Bounds on the spread of a π₆ hole in pterin

Pterin, C₆H₅N₅O, has the SMILES Nc1nc2nccnc2c(=O)[nH]1, whose order numbers its heavy atoms. It is held planar, with these (y, z) in Å: N1 (−0.97, −3.06), C2 (−0.46, −1.80), N3 (−1.27, −0.78), C4 (−0.70, 0.47), N5 (−1.55, 1.52), C6 (−1.00, 2.73), C7 (0.39, 2.94), N8 (1.24, 1.92), C9 (0.70, 0.69), C10 (1.62, −0.47), O11 (2.84, −0.46), N12 (0.92, −1.69), H on N1 (−1.98, −3.14), H on N1 (−0.40, −3.89). The other hydrogens lie on the outer bisectors, with C–H = 1.09 Å and N–H = 1.01 Å. Ĥ is the Coulomb Hamiltonian of 8 of its 14 valence π electrons (76 electrons in all are frozen) in 8 orbitals: π₄² π₅² π₆² π₇² of Hartree–Fock (RHF) in 6-31G, and the lowest 4 of the 5 virtual π combinations closest to the STO-3G space. Its rounded integrals define a finite-basis problem, not the continuum one. Energies are in eV, with totals counted from E(RHF) = −576.974 Eh. The Fock levels are π₄ −12.66 (27% on N1), π₅ −12.06 (42% on N12), π₆ −11.50 (27% on C6), π₇ −8.94 (23% on N3), π₈ 3.34 (24% on N8), π₉ 4.13 (28% on C4), π₁₀ 6.49 (25% on C10) and π₁₁ 8.15. Percentages are uncertified weights of orbitals on atoms and, below, of vectors in excitations i → a of the RHF determinant (only the largest are listed).

ψ is the lowest of 1764 ¹A′ states (in Cs). An electron is suddenly removed from π₆. Bound the probability F(t) that the ion is left less than t above ψ, from k Lanczos steps on the normalized hole state. Their diagonal and off-diagonal elements a_k and b_k are fixed by its first 2k energy moments (ψ comes from an untimed, verified diagonalization). Bounds are rounded outwards. Widths are taken from the printed bounds; other table entries, intermediate steps and diagnostics use unrounded values.

The π₆ spin orbital has occupation 0.9761, and its hole spreads over 2352 ²A″ states with mean a₁ = 11.965, against Koopmans' 11.50. The variance, b₁² = 2.230², is 9.8% π₆² → π₉, 8.0% π₆ π₇ → π₈ and 7.0% π₆ π₇ → π₁₀. By Cantelli, F(8) ≤ 2.230²/(2.230² + 3.965²) ≈ 0.241 and F(20) ≥ 8.035²/(2.230² + 8.035²) ≈ 0.928.

With a₂ = 22.442 and b₂ = 5.337, the orthonormal polynomials at t = 14 are p₁ = 2.035/2.230 = 0.9126 and p₂ = (−8.442×0.9126 − 2.230)/5.337 = −1.8614. So a line at 14 can hold at most 1/(1 + 0.9126² + 1.8614²) ≈ 0.189. It does so when the Lanczos matrix is extended to 3×3 with the diagonal element 14 − 5.337×0.9126/(−1.8614) ≈ 16.6, which gives the rounded weights 0.7923 at 11.1, 0.1888 at 14 and 0.0189 at 25.9. By the Chebyshev–Markov–Stieltjes inequalities, its weight below t, without and with that line, encloses the true one: F(14) is in [0.792, 0.982]. No gap is needed.

The chain goes on with (a, b) = (28.2, 9.5), (31.1, 14.2), …, and 32 steps take 80 ms. The table bounds F(t), and its last row the most that any cell of a fine partition of the energy axis can hold:
t | k = 1 | k = 2 | k = 4 | k = 8 | k = 16 | k = 32
8 | [0, 0.241] | [0, 0.043] | [0, 0.005] | [0, 0.002] | [0, 0.001] | [0, 0.001]
10 | [0, 0.564] | [0, 0.225] | [0, 0.052] | [0, 0.036] | [0.004, 0.008] | [0.004, 0.005]
11 | [0, 0.843] | [0, 0.692] | [0, 0.436] | [0, 0.368] | [0.004, 0.072] | [0.004, 0.005]
12 | [0, 1] | [0.143, 0.976] | [0.515, 0.953] | [0.610, 0.947] | [0.833, 0.933] | [0.903, 0.906]
13 | [0.177, 1] | [0.615, 0.979] | [0.825, 0.958] | [0.867, 0.950] | [0.907, 0.940] | [0.933, 0.934]
14 | [0.454, 1] | [0.792, 0.982] | [0.883, 0.963] | [0.908, 0.954] | [0.924, 0.943] | [0.933, 0.934]
16 | [0.765, 1] | [0.895, 0.986] | [0.916, 0.976] | [0.929, 0.965] | [0.934, 0.959] | [0.946, 0.952]
20 | [0.928, 1] | [0.942, 0.998] | [0.946, 0.996] | [0.954, 0.991] | [0.960, 0.986] | [0.965, 0.981]
any one line | ≤ 1 | ≤ 0.97 | ≤ 0.95 | ≤ 0.93 | ≤ 0.91 | ≤ 0.59

Diagonalization (uncertified) finds the main lines 0.57 at 11.33 (55% π₆ hole), 0.33 at 11.55 (57% π₅ hole), 0.029 at 12.49 (81% π₄ hole) and 0.011 at 15.59 (59% π₇² → π₈). By k = 32, at least 41% of the π₆ hole is provably outside its strongest line.

For each hole, the same bounds on F at a window's two ends bound the weight in it:
hole | occupation | a₁ | b₁ | k | heaviest Ritz line | window | weight in it
π₄ | 0.984 | 13.00 | 2.19 | 32 | 0.850 at 12.49 | 10 to 14 | [0.899, 0.901]
π₅ | 0.991 | 12.23 | 2.56 | 32 | 0.608 at 11.55 | 10 to 14 | [0.915, 0.916]
π₆ | 0.976 | 11.96 | 2.23 | 32 | 0.575 at 11.33 | 9 to 13 | [0.928, 0.930]
π₇ | 0.975 | 9.43 | 2.53 | 32 | 0.940 at 8.85 | 7 to 11 | [0.939, 0.940]